Ground-state conditions on ⟨Z⟩ for the spin-1/2 XYZ model in a field on the square lattice with third-neighbour bonds, J = (1, 0.8), η = 0.8, Δ = −0.3, h = 3

Spins 1/2 with Pauli matrices X, Y, Z sit on the infinite square lattice with third-neighbour bonds. Its 2D cell has one site (A), and A(1,0) is A shifted by (1,0) cells. Each cell's four bonds form two symmetry classes:
class 1, J₁ = 1: A–A(1,0), A–A(0,1) (first neighbours, making a connected net)
class 2, J₂ = 0.8: A–A(2,0), A–A(0,2) (third neighbours, making separate nets)
H = Σ J (XᵢXⱼ + η YᵢYⱼ + Δ ZᵢZⱼ) − h Σ Zᵢ counts each bond once, with η = 0.8, Δ = −0.3 and h = 3. Bound m, the mean of ⟨Z⟩ over the sites, from both sides, for every periodic state that has the least energy per site, e.

Bounds and ranges are rounded outwards (lower ends down, upper ends up). Widths and percentages come from the printed numbers.

Let x₁, x₂ be the means of ⟨XX⟩ over each class, y₁, y₂ those of ⟨YY⟩ over each class, z₁, z₂ those of ⟨ZZ⟩ over each class and m that of ⟨Z⟩ over the sites. Then e = 2x₁ + 1.6 x₂ + 1.6 y₁ + 1.28 y₂ − 0.6 z₁ − 0.48 z₂ − 3m. A ground state is stationary, ⟨[H, O]⟩ = 0 for any local O. It is also stable, ⟨P†[H, P]⟩ ≥ 0, as no local operator P can lower its energy (Bratteli–Kishimoto–Robinson). Both conditions are linear in the state, so they survive averaging over symmetries.

Call A site 0 and its neighbours A(1,0), A(−1,0), A(0,1), A(0,−1), A(2,0), A(−2,0), A(0,2), A(0,−2) sites 1 to 8. Then
  [H, X₀]/2i = −3Y₀ − 0.3 Y₀Z₁ − 0.3 Y₀Z₂ − 0.3 Y₀Z₃ − 0.3 Y₀Z₄ − 0.24 Y₀Z₅ − 0.24 Y₀Z₆ − 0.24 Y₀Z₇ − 0.24 Y₀Z₈ − 0.8 Z₀Y₁ − 0.8 Z₀Y₂ − 0.8 Z₀Y₃ − 0.8 Z₀Y₄ − 0.64 Z₀Y₅ − 0.64 Z₀Y₆ − 0.64 Z₀Y₇ − 0.64 Z₀Y₈
  [H, Y₀]/2i = 3X₀ + 0.3 X₀Z₁ + 0.3 X₀Z₂ + 0.3 X₀Z₃ + 0.3 X₀Z₄ + 0.24 X₀Z₅ + 0.24 X₀Z₆ + 0.24 X₀Z₇ + 0.24 X₀Z₈ + Z₀X₁ + Z₀X₂ + Z₀X₃ + Z₀X₄ + 0.8 Z₀X₅ + 0.8 Z₀X₆ + 0.8 Z₀X₇ + 0.8 Z₀X₈
For P = aX₀ + ibY₀, stability reads a²(3m + 1.2 z₁ + 0.96 z₂ − 3.2 y₁ − 2.56 y₂) + 2ab(−3 − 2.16 m) + b²(3m + 1.2 z₁ + 0.96 z₂ − 4x₁ − 3.2 x₂) ≥ 0 for all real a and b. In particular a = ±b gives 1.68 m + 2.4 z₁ + 1.92 z₂ − 3.2 y₁ − 2.56 y₂ − 4x₁ − 3.2 x₂ − 6 ≥ 0 and 10.32 m + 2.4 z₁ + 1.92 z₂ − 3.2 y₁ − 2.56 y₂ − 4x₁ − 3.2 x₂ + 6 ≥ 0.

Any state bounds e from above. These repeat a unit along the given cell vectors, perhaps with commuting or disjoint gates on top, so that interval arithmetic can evaluate them on the infinite lattice.
optimized unit | repeated by | e ≤
one unentangled spin | (1,0) (0,1) | −4.08 + 10⁻⁶
one spin with 4 commuting gates exp(−iθSᶻSᶻ), one a bond, in local axes | (1,0) (0,1) | −4.0852
one 16-site cluster | (4,0) (1,4) | −4.0840
one 16-site cluster joined by four 4-site gates | (4,0) (0,4) | −4.0852

The matrix ⟨P†Q⟩ over any list of operators is positive semidefinite in every state. A ground state averaged over symmetries keeps its energy, so entries can be equated under translations and 8 point operations, and many vanish or coincide by spin symmetries and time reversal. Optimizing over the remaining entries, or moments, is a semidefinite program, whose dual certificate is verified in interval arithmetic. The list is centred on A, with 1 included, and reach is the sum of an operator's sites' distances from the centre, in bonds. This positivity uses X, Y, Z to reach 2 (99); H's own bond strings to reach 3 (174); other Pauli strings on bonds to reach 2 (84). Stability uses X, Y, Z to reach 1 (27); bond strings to reach 1 (72). The equations come from those short products O of two listed operators whose commutator needs no new moment. Each row minimizes and maximizes m, and also e where no trial energy is assumed.
row | constraints | moments | equations | m | width, of the possible 2 | e | seconds for m
1 | positivity, and e at most the unentangled state's | 1036 | 0 | 0.989 to 1.000 | 0.55% | ≥ −4.0871 | 4
2 | positivity, and e at most the best trial state's | 1036 | 0 | 0.994 to 1.000 | 0.30% | ≥ −4.0871 | 6
3 | positivity and stationarity, with no trial state | 1036 | 10 | −0.994 to 0.999 | 99.7% | −4.0871 to 4.2640 | 5
4 | row 3, and stability for P on one site | 1036 | 10 | 0.989 to 0.999 | 0.50% | −4.0871 to −4.0647 | 5
5 | row 3, and stability for sums of one-site operators | 1036 | 10 | 0.995 to 0.999 | 0.20% | −4.0871 to −4.0802 | 6
6 | row 5, with bond strings in those sums | 1327 | 31 | 0.996 to 0.999 | 0.15% | −4.0871 to −4.0844 | 12
7 | row 6 without stationarity | 1327 | 0 | 0.995 to 0.999 | 0.20% | −4.0871 to −4.0844 | 12
8 | row 6, and e at most the best trial state's | 1327 | 31 | 0.996 to 0.999 | 0.15% | ≥ −4.0871 | 13
9 | row 8 with longer lists | 1897 | 37 | 0.997 to 0.999 | 0.10% | ≥ −4.0866 | 34

Row 9 takes X, Y, Z to reach 3 (219); H's own bond strings to reach 4 (258) for positivity. The trial energy alone (row 2) leaves a window of 0.006, stability and stationarity alone (row 6) leave 0.003, and together (row 8) they leave 0.003. With no wavefunction at all, the conditions prove e ≤ −4.0844, which beats the unentangled state but not the best one.

The rows' certificates aren't printed. Row 9 gives the best lower bound on e, and a trial state the best upper one. So −4.0866 ≤ e ≤ −4.0852. Diagonalizing 16 sites with periods (3,2) (2,−4) gives an uncertified −4.0854.
The result is 0.997 ≤ m ≤ 0.999, from row 9. The unentangled state has 1.000, which is ruled out, and the best trial state has 0.999. Row 8 also bounds other symmetry-averaged means:
mean | proved range
x₁ | −0.021 to −0.017
x₂ | −0.023 to −0.014
y₁ | 0.017 to 0.020
XX on A–A(1,1) (2 steps apart) | 0.002 to 0.008
XX on A–A(2,1) (2 steps apart) | 0.001 to 0.008
XX on A–A(3,1) (3 steps apart) | −0.012 to 0.006

At other fields, row 6 needs no trial state to give:
h | m | e | width of e's range, relative to its lower end
1 | −0.415 to 0.997 | −2.1820 to −0.7152 | 67%
2 | 0.979 to 0.999 | −3.0908 to −3.0755 | 0.50%
4 | 0.998 to 1.000 | −5.0855 to −5.0846 | 0.018%
5 | 0.999 to 1.000 | −6.0846 to −6.0842 | 0.0066%
7 | 0.999 to 1.000 | −8.0836 to −8.0833 | 0.0037%